⁵⁹Ni in the p3/2–f5/2–p1/2–g9/2 shell model with a surface delta force, spin 1/2

⁵⁹Ni is modelled as three neutrons outside an inert ⁵⁶Ni core, in the finite basis of the orbits 1p3/2, 0f5/2, 1p1/2 and 0g9/2 at ε = 0, 0.8, 1.1 and 3.5 MeV. They interact only through the surface delta force −4πA δ(Ω₁₂), with all radial integrals set to 1 and A = 0.25 MeV. Bound E, the lowest of the 10 levels with spin I = 1/2 and either parity.

Bounds are rounded outwards (lower ones down, upper ones up). Gaps come from the printed numbers, and each set of other percentages is rounded to sum to 100%, counting any unlisted rest.

Some diagonal elements of the interaction V, in MeV:
p3/2–p3/2, J = 0, 2: −0.50, −0.10
p3/2–f5/2, J = 1…4: 0, −0.09, 0, −0.29
p3/2–p1/2, J = 1, 2: 0, −0.20
f5/2–f5/2, J = 0, 2, 4: −0.75, −0.17, −0.07
f5/2–p1/2, J = 2, 3: −0.30, 0
p1/2–p1/2, J = 0: −0.25
Between J = 0 pairs in p3/2, f5/2, p1/2, g9/2, V ≈ [−0.50, −0.61, −0.35, −0.79; −0.61, −0.75, −0.43, −0.97; −0.35, −0.43, −0.25, −0.56; −0.79, −0.97, −0.56, −1.25].

Average over all determinants of (p3/2)³. Pair counts times means of the unrounded V are 3·(−0.167) for p3/2–p3/2. With Σε = 0, this centroid, taken without regard to spin, is −0.50.

H is the sum over 3 pairs of V + (ε₁ + ε₂)/2, whose lowest eigenvalues are at least −1.513 (J = 0⁺), −0.409 (J = 2⁺), 0.066 (J = 4⁺) and 0.162 (J = 2⁺). So E ≥ 3·(−1.513) ≥ −4.54. By Sasaki's bound one pair state holds at most (3 − 1)/2 = one pair, so filling the multiplets gives E ≥ 1·(−1.513) + 2·(−0.409) ≥ −2.34.

Minimizing ⟨H⟩ over two-body density matrices that obey necessary conditions gives a lower bound. Coupled to good angular momentum, the matrix has 65 entries, with ⟨I²⟩ = 3/4. D, Q and G require ⟨O†O⟩ ≥ 0 for O = aa, a†a† and a†a, and T1 and T2 require ⟨O†O + OO†⟩ ≥ 0 for a†a†a† and a†a†a, in blocks labelled by the rank and parity of O. Where a row's optimum clearly violates a block not yet imposed, one is named.
conditions | blocks, largest size | E ≥ | gap | violated eigenvalue | time
D | 13, 6 | −3.06 | 104% | G(1⁺): −0.38 | 30 ms
DQ | 26, 6 | −3.06 | 104% | G(1⁺): −0.38 | 50 ms
DG | 29, 9 | −1.50 | 47% | T2(1/2⁻): −0.0097 | 0.1 s
DQG | 42, 9 | −1.50 | 47% | T2(1/2⁻): −0.0097 | 80 ms
+T1 | 63, 16 | −1.50 | 47% | T2(1/2⁻): −0.0097 | 0.2 s
+T2 | 88, 50 | −1.48 | 47% | – | 1 s
From above, diagonalization in the better parity sector (87 states, 30 ms) gives −0.20. So −1.48 ≤ E ≤ −0.20 MeV, with the lower bound from the +T2 row, whose own certificate isn't printed. Gaps to that upper bound are shares of 2.75 MeV, the depth of V's lowest eigenvalue.

In the trial state, the DQG certificate's squares make up its gap of 1.30 MeV (G 87%, D 13%). Of its 16 G blocks, these matter most. Listed, from unrounded values, are the lowest eigenvalue at the DQ optimum, the MeV lost if the block is dropped, its squares' value in the trial state, and the main transitions in its leading square.
block | eigenvalue | loss | value | transitions
(1⁺) | −0.38 | 0.27 | 0.27 | 83% g9/2→g9/2, 9% f5/2→p3/2, 4% f5/2→f5/2
(3⁺) | −0.38 | 0.033 | 0.34 | 91% g9/2→g9/2, 5% f5/2→p3/2
(2⁺) | −0.21 | 0.011 | 0.32 | 38% p1/2→p3/2, 35% f5/2→p3/2, 10% p1/2→f5/2
(3⁻) | −0.03 | 0.0079 | 0.01 | 55% g9/2→p3/2, 40% g9/2→f5/2
(2⁻) | −0.05 | 0.0059 | 0.02 | 91% g9/2→f5/2, 9% f5/2→g9/2

The orbits' occupations (uncertified), and the number of pairs in the fullest J = 0 state:
optimum | p3/2 | f5/2 | p1/2 | g9/2 | pairs
DQ | 1.52 | 0.84 | 0.27 | 0.37 | 2.59
DQG | 2.22 | 0.56 | 0.12 | 0.10 | 1.27
+T1 | 2.22 | 0.56 | 0.12 | 0.10 | 1.27
+T2 | 2.21 | 0.56 | 0.12 | 0.10 | 1.27
diagonalization | 1.73 | 0.42 | 0.81 | 0.04 | 0.74

The lowest level of each of these spins, with the same H, has these two lower bounds and upper bound:
I | DQG | +T2 | E ≤
1/2 | −1.50 | −1.48 | −0.20
3/2 | −1.40 | −1.34 | −0.91
5/2 | −1.15 | −1.06 | −0.37
7/2 | −0.76 | −0.62 | 0.26
9/2 | −0.21 | −0.05 | 0.26
11/2 | 0.48 | 0.65 | 1.06
13/2 | 1.33 | 1.49 | 3.02
These figures can't order I = 1/2 or 5/2 against I = 3/2. Above the I = 3/2 level, I = 7/2 lies at 0.29 to 1.60, I = 9/2 lies at 0.86 to 1.60 and I = 11/2 lies at 1.56 to 2.40 MeV, and I = 13/2 lies above it too.